Exact dimer ground states of a spin-(3/2, 3/2, 1, 1) chain with two dimers per cell

Each cell n ∈ ℤ has spins aₙ, bₙ, cₙ and dₙ of lengths 3/2, 3/2, 1 and 1 (ħ = 1), in that order. With Tₙ = aₙ + bₙ and Uₙ = cₙ + dₙ,

H = D + λV, D = Σₙ [0.5 Tₙ² + 0.5 Uₙ²], V = Σₙ [cₙ·Tₙ + aₙ₊₁·Uₙ − bₙ₊₁·Uₙ].

Singlets on these dimers have energy 0. Bracket the range −λ₋ ≤ λ ≤ λ₊ in which no state is lower.

Bounds are rounded outwards (lower ones down, upper ones up), but values after ≈ are rounded to the nearest. Percentages come from the printed bounds.

If C is a spin, or a sum of spins, outside a dimer of total spin T, and has length at most ℓ, then −r T²/2 ≤ C·T ≤ ℓ T²/2, with r = 1 for ℓ = ½ and ℓ + 1 otherwise, the triplet being the worst case. H ≥ 0 as long as each dimer's term in D pays for its terms in λV.

For λ > 0, the terms of V, grouped by dimer, obey cₙ·Tₙ ≥ −2 Tₙ²/2 and aₙ₊₁·Uₙ − bₙ₊₁·Uₙ ≥ −(5/2 + 3/2) Uₙ²/2, so λ₊ ≥ 1/4. H is also the sum of the translates of

0.5 T₂² + 0.5 U₁² + λ[c₂·T₂ + a₂·U₁ − b₂·U₁],

which on c₁…c₂ first turns negative at |λ| = 0.3774 for total spin 0, 0.3831 for 1, 0.4390 for 2 and 0.5615 for 3 (and no sooner for any other), so λ₊ ≥ 0.377.

Any state with ⟨λV⟩ < 0 wins once |λ| > ⟨D⟩/|⟨V⟩|. Trial states that gained little or nothing are left out. As a product state that repeats every two cells, couple d₁ + b₂ (spin 5/2) with a₂ to total spin 1, pointing down, so that ⟨d₁·a₂⟩ = −21/10, ⟨a₂·b₂⟩ = −63/20, ⟨dᶻ₁⟩ = −7/10, ⟨bᶻ₂⟩ = −21/20 and ⟨aᶻ₂⟩ = 3/4; likewise d₂ + b₃ with a₃, pointing up; point c₂ up and c₁ down. Per cell this has ⟨D⟩ = 33/10 and ⟨V⟩ = −57/10, so λ₊ ≤ 11/19 ≈ 0.5789. The best state of a finite run, with singlets elsewhere, gives λ₊ ≤ 0.4265 on c₁…b₂ (total spin 1) and 0.4138 on c₁…d₂ (1). Matrix-product states of bond dimension χ give λ₊ ≤ 1.4982/3.6779 ≤ 0.4074 (χ = 4), 1.2627/3.2088 ≤ 0.3936 (χ = 8), 1.1178/2.8608 ≤ 0.3908 (χ = 16) and 1.1177/2.8657 ≤ 0.3901 (χ = 32). Sharing each term among its copies in a cluster, equally or optimally, gives these lower bounds on λ₊:

best cluster tried of each length | equal shares | optimized | short of 0.3901 by | time
c₁…c₂ | 0.377 | 0.377 | 3.4% | 0.03 s
c₁…d₂ | 0.260 | 0.378 | 3.1% | 0.07 s
c₁…a₃ | 0.345 | 0.3803 | 2.5% | 1 s

So 0.3803 ≤ λ₊ ≤ 0.3901. The lower bound comes from the row c₁…a₃, and the upper from the state with χ = 32, by separate certificates that are not printed.

For λ < 0, the terms of −V, grouped by dimer, obey −cₙ·Tₙ ≥ −Tₙ²/2 and bₙ₊₁·Uₙ − aₙ₊₁·Uₙ ≥ −(5/2 + 3/2) Uₙ²/2, so λ₋ ≥ 1/4. H is also the sum of the translates of

0.5 T₂² + 0.5 U₁² + λ[c₂·T₂ + a₂·U₁ − b₂·U₁],

which on c₁…c₂ first turns negative at |λ| = 0.4807 for total spin 0, 0.4348 for 1, 0.3936 for 2 and 0.5275 for 3 (and no sooner for any other), so λ₋ ≥ 0.393.

As a product state that repeats every cell, couple d₁ + a₂ (spin 5/2) with b₂ to total spin 1, pointing up, so that ⟨d₁·b₂⟩ = −21/10, ⟨a₂·b₂⟩ = −63/20, ⟨dᶻ₁⟩ = 7/10, ⟨aᶻ₂⟩ = 21/20 and ⟨bᶻ₂⟩ = −3/4; point c₁ up. Per cell this has ⟨D⟩ = 33/10 and ⟨V⟩ = 57/10, so λ₋ ≤ 11/19 ≈ 0.5789. Finite runs give λ₋ ≤ 0.4265 on c₁…b₂ (total spin 1) and 0.4157 on c₁…d₂ (1). Matrix-product states give λ₋ ≤ 1.4929/3.6215 ≤ 0.4123 (χ = 4), 1.4483/3.5602 ≤ 0.4069 (χ = 8) and 0.9780/2.4294 ≤ 0.4026 (χ = 16). Clusters give these lower bounds on λ₋:

best cluster tried of each length | equal shares | optimized | short of 0.4026 by | time
c₁…c₂ | 0.3935 | 0.3935 | 2.3% | 0.05 s
b₁…c₂ | 0.3935 | 0.3935 | 2.3% | 0.1 s
c₁…a₃ | 0.331 | 0.3944 | 2.0% | 0.9 s

So 0.3944 ≤ λ₋ ≤ 0.4026. The lower bound comes from the row c₁…a₃, and the upper from the state with χ = 16, by separate certificates that are not printed.